Which of these lower bounds are real? 3 electrons in 6 orbitals of the radical [BeH][GeH][BeH]

The radical Be₂GeH₃ (SMILES [BeH][GeH][BeH], with its heavy atoms numbered from the left). It lies in the yz plane. Bond lengths in Å: Be1–Ge 2.11. We keep 3 electrons in 6 delocalized ROHF/def2-SVP orbitals of the doublet, named by their main parts, and freeze the other 40. Filled in the mean field: 1 = σ(Be1–Ge). Half filled: 2 = px(Ge). Empty: 3 = px(Be1) − px(Be3), 4 = p(Be1), 5 = px(Be1) + px(Be3), 6 = σ*(Be1–Ge).
H = Σ h_pq E_pq + ½ Σ (pq|rs) (E_pq E_rs − δ_qr E_ps), where E_pq = a†_p↑ a_q↑ + a†_p↓ a_q↓. It is defined by these rounded integrals, in millihartree, with h_pq = h_qp and (pq|rs) = (qp|rs) = (rs|pq). Any others are small, and are set to zero.
h11 = −1239, h22 = −856, h33 = −553, h44 = −645, h55 = −504, h66 = −570, h14 = −15, h16 = 59, h23 = −61, h25 = 70, h35 = −107, h46 = 24
(11|11) = 454, (11|22) = 303, (11|33) = 232, (11|44) = 296, (11|55) = 249, (11|66) = 410, (22|22) = 307, (22|33) = 212, (22|44) = 205, (22|55) = 234, (22|66) = 282, (33|33) = 246, (33|44) = 226, (33|55) = 242, (33|66) = 243, (44|44) = 367, (44|55) = 225, (44|66) = 324, (55|55) = 247, (55|66) = 256, (66|66) = 409
(12|12) = 36, (13|13) = 14, (14|14) = 21, (15|15) = 11, (16|16) = 75, (23|23) = 29, (24|24) = 3, (25|25) = 32, (26|26) = 12, (34|34) = 10, (35|35) = 104, (36|36) = 16, (45|45) = 9, (46|46) = 33, (56|56) = 20
(11|14) = 4, (11|16) = −26, (11|23) = 39, (11|25) = −38, (11|35) = 55, (11|46) = −16, (22|14) = 12, (22|16) = −38, (22|25) = −49, (22|46) = −4, (33|16) = 17, (33|25) = 13, (44|14) = −12, (44|16) = 52, (44|23) = 47, (44|25) = 7, (44|35) = 94, (55|14) = 3, (55|16) = 2, (55|25) = −2, (66|14) = 5, (66|16) = 6, (66|23) = 41, (66|25) = −24, (66|35) = 72, (66|46) = −6
(12|13) = 16, (12|15) = −7, (12|24) = 3, (12|26) = −9, (12|36) = 10, (12|45) = −3, (12|56) = 22, (13|15) = 4, (13|26) = 3, (13|36) = 13, (13|45) = −2, (13|56) = 15, (14|16) = −11, (14|23) = −3, (14|25) = −5, (14|35) = −6, (14|46) = 22, (15|24) = −2, (15|26) = 10, (15|36) = 9, (15|56) = 2, (16|23) = 16, (16|25) = 30, (16|35) = 35, (16|46) = 5, (23|35) = 50, (24|34) = 4, (24|45) = 3, (24|56) = 2, (25|46) = 3, (26|36) = 6, (34|45) = 9, (35|46) = 2, (36|56) = 14, (45|56) = −2

Several shortcuts offer a lower bound on the lowest doublet level without proving a gap. The aim is to refute each with a trial state, or else to prove it properly. The exact low levels and their states were computed first, by diagonalization. No proof relies on them, but they were used to pose the problem, and help to choose where to start, which bounds to try or keep and when to stop. A ket such as |uu0d00⟩ is the normalized, spin-adapted configuration with those occupations n1, n2, …, where u and d are single electrons that raise and lower the running spin by ½ (Condon–Shortley phases, creators in orbital order). Numbers are shown rounded, so 0.00 need not be exactly zero, and bounds are rounded outwards. Any number whose inputs aren't all shown comes from unrounded values, and a list of the lowest or largest may stop within a tie.

Setting up
E₁ ≤ E₂ ≤ … are the levels of H on the 70 doublet configurations of 3 electrons.
Measure energies from ⟨2u0000|H|2u0000⟩ = 2h11 + h22 + (11|11) + 2(11|22) − (12|12) = −2·1239 − 856 + 454 + 2·303 − 36 = −2310. The mean field of |2u0000⟩, F_pq = h_pq + Σ_r n_r [(pq|rr) − ½(pr|rq)], has F11 = −500, F22 = −132.5, F33 = 94.5, F44 = 129.5, F55 = 201, F66 = 451 and F25 = −23.5, with the rest at most 1 in size.
The lowest diagonal energies:
  |2u0000⟩ at 0
  ⟨20u000|H|20u000⟩ = F33 − F22 + ½(22|22) − (22|33) + ½(23|23) = 94.5 + 132.5 + ½·307 − 212 + ½·29 = 183
  ⟨200u00|H|200u00⟩ = F44 − F22 + ½(22|22) − (22|44) + ½(24|24) = 129.5 + 132.5 + ½·307 − 205 + ½·3 = 212 (px(Ge) → p(Be1))
  ⟨u20000|H|u20000⟩ = F22 − F11 + ½(22|22) − (11|22) + ½(12|12) = −132.5 + 500 + ½·307 − 303 + ½·36 = 236 (σ → px(Ge))

A trial state for E₁
Let ψ be the normalized lowest state in a trial space of selected configurations, with the mean μ (an upper bound), the residual r = (H − μ)ψ and the variance σ² = |r|². Select |2u0000⟩ and |0u0002⟩. Their matrix's lower triangle:
  |2u0000⟩: 0
  |0u0002⟩: 75, 1275
Then μ = −4.397 and σ² = 3170. Here ψ = 1.00|2u0000⟩ − 0.06|0u0002⟩. The trial space holds the lowest configuration and the one that couples to it most. It was picked from eight simple trial spaces, favouring those for which the exact level shows that shortcuts fail. If the first level is E and the second is at least β > μ, then ⟨(H − E)(H − β)⟩ ≥ 0 gives Temple's bound E ≥ μ − σ²/(β − μ), whose last term is the loss.

The shortcuts (none of them proved, with Δ = H_ff − μ)
  (a) Temple's formula with the second Ritz value: β = 1279.4 gives −4.4 − 3170/1284 = −6.9
  (b) Temple's formula with the second diagonal energy: β = 183 gives −4.4 − 3170/187.4 = −21.3
  (c) Weinstein's μ − σ, as some level lies within σ of μ: −4.4 − √3170 = −60.7
  (d) Second order, doubled for safety, μ − 2 Σ r²/Δ: −4.4 − 2(36²/953 + 19²/869 + 19²/942 + …) = −11.4
  (e) The line through the lowest configuration's and ψ's variance and mean, at zero variance: −4.4·8990/(8990 − 3170) = −6.8

What could they have missed?
A configuration with coupling r that lies Δ higher should lower a state by the gain √(Δ²/4 + r²) − Δ/2. The gains for ψ add up to 3.5, as if its residual lay 3170/3.52 = 900 above μ, so any β much above 900 is suspect. But the residual can't warn of a state that ψ barely couples to. Each low configuration, less the gains from those above it:
  |2u0000⟩: 0 − 8 = −8, with 1.00 in ψ
  |20u000⟩: 183 − 18 = 165, with r = 1.0
  |200u00⟩: 212 − 26 = 186, with r = 0
  |u20000⟩: 236 − 20 = 216, with r = 0

To second order, E₁ ≈ −8. So try to prove E₁ > −60.7, which takes a lower bound on E₁.

A lower bound on E₁
Gershgorin's theorem, with positive weights w, comes from a square (w_g c_f ± w_f c_g)² in the amplitudes of each two coupled configurations. Outside a chosen model space, it puts H above the diagonal matrix G_f = H_ff − R_f/w_f, with R_f = Σ |H_fg| w_g over the others outside. If the model space has m configurations, then by min-max level m + 1 is at least the lowest row G_f.
Take an empty model space. Equal weights give:
  |2u0000⟩: 0 − (75 to |0u0002⟩ + 36.7 to |u000ud⟩ + 21 to |0u0200⟩ + 146.7 to 21 others) = −279.4
  |20u000⟩: 183 − (75 to |00u002⟩ + 61 to |u0u00d⟩ + 43 to |u000ud⟩ + 212 to 20 others) = −208
The other 68 rows are at least −155. So E₁ ≥ −280. No weights can lift every row above a configuration's second-order energy, the lowest root of t = H_ff − Σ H_fg²/(H_gg − t), since each neighbour g needs w_g ≥ |H_fg| w_f/(H_gg − t). The lowest root, for |2u0000⟩, is t = 0 − 75²/(1275 − t) − 37²/(948.5 − t) − 21²/(938 − t) − … = −8. To reach a target t, start at w = 1 and keep raising each weight to the first whole number above R_f/(H_ff − t).
Try the target t = −60. Five rows fall short, the worst needing 279.4/60 = 4.7 for |2u0000⟩, 391/243 = 1.6 for |20u000⟩ and 366/272 = 1.3 for |200u00⟩. The weights settle at 5 for |2u0000⟩; 2 for |20u000⟩, |200u00⟩, |u20000⟩, |2000u0⟩, |uud000⟩, |uu00d0⟩, |u02000⟩ and |u0u0d0⟩; 1 elsewhere. For example:
  |2u0000⟩: 0 − (75 to |0u0002⟩ + 37 to |u000ud⟩ + 170 to 22 others)/5 = −56
  |20u000⟩: 183 − (75 to |00u002⟩ + 61 to |u0u00d⟩ + 260 to 21 others)/2 = −15
So E₁ ≥ −60.

Hence E₁ ≥ −60, which is above −60.7. So (c) is true.

To second order, E₁ ≈ −8. So try to prove E₁ > −21.3, which takes a lower bound on E₁.

A lower bound on E₂
Bounds on E₂, E₃, E₄ and E₅ were sought with four model spaces from a greedy search, and the one below was picked for a wide gap, favouring fewer states to follow.
Take |2u0000⟩ as the model space. Equal weights give:
  |20u000⟩: 183 − (75 to |00u002⟩ + 61 to |u0u00d⟩ + 43 to |u000ud⟩ + 211 to 19 others) = −207
  |200u00⟩: 212 − (104 to |u00u0d⟩ + 75 to |000u02⟩ + 36 to |020u00⟩ + 151 to 16 others) = −154
The other 67 rows are at least −118. So E₂ ≥ −207. The lowest root, for |20u000⟩, is t = 183 − 61²/(864.5 − t) − 75²/(1496 − t) − 43²/(948.5 − t) − … = 165. The true limit for weights is 156 (computed), the lowest level outside the model space if every coupling is made negative.
Take the target t = 140, which bisection finds to be the highest multiple of 20 that weights of up to 40 reach. 11 rows fall short, the worst needing 390/43 = 9.1 for |20u000⟩, 366/72 = 5.1 for |200u00⟩ and 387/129 = 3.0 for |2000u0⟩. The weights settle at 23 for |20u000⟩; 8 for |200u00⟩; 7 for |u20000⟩ and |2000u0⟩; 5 for |uud000⟩; 4 for |uu00d0⟩ and |u0u00d⟩; 2 to 3 for 27 more; 1 elsewhere. For example:
  |20u000⟩: 183 − (61·4 to |u0u00d⟩ + 75·2 to |00u002⟩ + 557 to 20 others)/23 = 142
  |200u00⟩: 212 − (104·2 to |u00u0d⟩ + 75 to |000u02⟩ + 280 to 17 others)/8 = 142
So E₂ ≥ 140. With β = 140, E₁ ≥ −4.397 − 3170/144.4 = −26.4.

Improving the trial state for E₁
With g = β − μ, Temple's bound should rise by σ²/g − (σ² − r²)/(g + gain) − gain, so the gain itself helps while the variance that is left is above g(g + gain), and hurts after that.
Candidates to add:
  |u0u00d⟩: r = −0.998·19.6 + 0.059·7.3 = −19.1, Δ = 869, gain 0.42, rise 2.2
  |u000ud⟩: r = −0.998·36.74 + 0.059·9.8 = −36.1, Δ = 953, gain 1.37, rise 7.8
  |0u0200⟩ (σ² → p(Be1)²): r = 0.998·21 − 0.059·33 = 19, Δ = 942, gain 0.38, rise 2.2
Add |u000ud⟩, the best one of these for the lower bound. Then μ = −5.8 and σ² = 1880. So E₁ ≥ −5.76 − 1880/146 = −18.7. Instead, |u0u00d⟩ gives μ = −4.8, σ² = 2770, E₁ ≥ −24.0; |0u0200⟩ gives μ = −4.8, σ² = 2820, E₁ ≥ −24.3.

Hence E₁ ≥ −18.7, which is above −21.3. So (b) is true.

To second order, E₁ ≈ −7.9. So try to prove E₁ < −6.8, which takes an upper bound on E₁.

Improving the trial state for E₁
Each addition cancels its share of σ², but brings new residuals.
Candidates to add:
  |uu000d⟩: r = 9.2, Δ = 653, gain 0.13, share 5%
  |u0u00d⟩: r = −18.3, Δ = 870, gain 0.38, share 18%
  |02u000⟩: r = −15.6, Δ = 753, gain 0.32, share 13%
  |0u2000⟩: r = 13, Δ = 995, gain 0.17, share 9%
  |0u0200⟩: r = 19, Δ = 944, gain 0.38, share 19%
  |0u0u0d⟩ (σ² → p(Be1) σ*): r = −14.4, Δ = 1075, gain 0.19, share 11%
This step's goal is to bring the upper bound on E₁ below −6.9. Steps of fewer configurations were tried first, but the best of each size falls short of that. Add all but |uu000d⟩ and |0u0u0d⟩, the best four of these for μ. Then μ = −7.0 and σ² = 765. So E₁ ≥ −7.0 − 765/147 = −12.3. Choosing by gain gives μ = −7.04, σ² = 745, E₁ ≥ −12.2.

Hence E₁ ≤ −7, which is below −6.9. So (a) and (e) are false.

To second order, E₁ ≈ −7.9. So try to prove E₁ > −11.4, which takes a lower bound on E₁.

Improving the trial state for E₁
The largest |r| are 15 on |0u0u0d⟩, 10 on |uu000d⟩ and 9.1 on |0u0020⟩. Totals above each cut:
  above 10: two configurations, gain 0.36, share 42%
  above 5: nine configurations, gain 0.74, share 86%
  above 3: 14 configurations, gain 0.83, share 96%
This step's goal is to lift the lower bound on E₁ above −11.4. Of the cuts on |r| that were tried (10 and 5), take the highest that meets the goal. Add all above 10, which takes the trial space from seven to nine configurations. Then μ = −7.41 and σ² = 444. So E₁ ≥ −7.408 − 443.7/147.4 = −10.42.

Hence E₁ ≥ −10.42, which is above −11.4. So (d) is true.

Result
So E₁ lies in [−10.42, −7.4], a window of 3.02.
  (a) −6.9: false, by at least 0.5
  (b) −21.3: true, with at least 10 to spare
  (c) −60.7: true, with at least 50 to spare
  (d) −11.4: true, with at least 0.98 to spare
  (e) −6.8: false, by at least 0.6
Diagonalization gives E₁ = −7.97 and E₂ = 166 (computed). So (b) reached a true bound from a false β.